Pair binding on a seven-site cluster with 13 bonds in the repulsive Hubbard model, over a range of U

The seven sites have one orbital each, and the 13 bonds are 1–2–3–4–5–6, 1–4, 1–5, 1–6, 1–7, 2–5, 3–6, 3–7 and 5–7. The Hamiltonian is H = −t Σ hᵢⱼ + U Σ nᵢ↑nᵢ↓, where hᵢⱼ = Σσ (c†ᵢσ cⱼσ + h.c.) hops along a bond. Here t = 1, so energies are in units of t.

E(N) is the lowest energy of this finite model with N electrons, and Δ = E(10) + E(8) − 2E(9) is negative when a pair binds. What is its sign throughout 1.5 ≤ U ≤ 3?

Lower bounds are rounded down, intervals where Δ's sign is proved are rounded inwards, and those that contain a change of sign outwards. Percentages come from the printed intervals.

The one-electron levels are −3.848, −0.327, 0 (three times), 1 and 3.176, so nine free electrons leave an open shell, with five in the three orbitals at 0. Values on a grid prove nothing in between, but each E is a minimum of functions linear in U, and so is concave. It therefore lies above the chord through any two lower bounds, between their points, and below the straight line ⟨H(U)⟩ of any one trial state, whose slope is that state's number of doubly occupied sites. The lower bounds below come from verified Cholesky factorizations (the numbers of multiplets are 1225 for N = 8, 735 for N = 9 and 441 for N = 10; 1.0 s in all), and the lines from the lowest state at each point, rounded upwards.

U | E(8) ≥ | line above E(8) | E(9) ≥ | line above E(9) | E(10) ≥ | line above E(10)
1.5 | −5.3277 | −8.1409 + 1.8756U | −3.9712 | −8.1845 + 2.809U | −2.6346 | −8.2208 + 3.7243U
2 | −4.4117 | −7.9895 + 1.789U | −2.5852 | −8.0561 + 2.7356U | −0.7871 | −8.118 + 3.6656U
2.1 | −4.2337 | −7.955 + 1.7721U | −2.3167 | −7.1181 + 2.2865U | −0.4212 | −8.094 + 3.6538U
2.13 | −4.1806 | −7.9444 + 1.7671U | −2.2481 | −7.1131 + 2.2841U | −0.3116 | −8.0866 + 3.6503U
2.2 | −4.0573 | −7.9191 + 1.7554U | −2.0884 | −7.1011 + 2.2786U | −0.0743 | −7.1805 + 3.2302U
3 | −2.7374 | −6.9841 + 1.4156U | −0.2882 | −6.9612 + 2.2244U | 2.4936 | −7.0801 + 3.1913U

The lines above E(9) from U = 2.2 and 3 meet at U ≈ 2.58118, at a height of −1.2196. The rival chord, under the mean of E(8) and E(10), is at −1.1396 there and clears both ends too, so Δ > 0 on that whole interval. Between U = 2.1 and 2.13, the chord under E(9) minus the line −8.0245 + 2.71295U above the mean of E(8) and E(10) goes from 0.010605 to −0.0021835, which gives Δ < 0 from 2.1 up to 2.124. Between U = 2.13 and 2.1, the chord under the mean of E(8) and E(10) minus the line −7.1131 + 2.2841U above E(9) goes from 0.001867 to −0.01096, which gives Δ > 0 from 2.13 down to 2.1257. The points were chosen one at a time, each near the middle of a long stretch that was still open. Using every interval's chords and the lines from its two ends, they decide this much:

point added | proved | share of the range left open
1.5 and 3 | Δ < 0 on (1.5, 1.52); Δ > 0 on (2.53, 3) | 67%
2 | Δ < 0 on (1.5, 2.03); Δ > 0 on (2.35, 3) | 21%
2.2 | Δ < 0 on (1.5, 2.05); Δ > 0 on (2.15, 3) | 6.7%
2.1 | Δ < 0 on (1.5, 2.124); Δ > 0 on (2.134, 3) | 0.67%
2.13 | Δ < 0 on (1.5, 2.1249); Δ > 0 on (2.1257, 3) | 0.053%

Δ changes sign somewhere in 2.1249 ≤ U ≤ 2.1257. Repulsion alone thus binds a pair here: at U = 2, two copies of the cluster gain at least 0.0279 (in units of t) by holding 8 and 10 electrons instead of 9 each.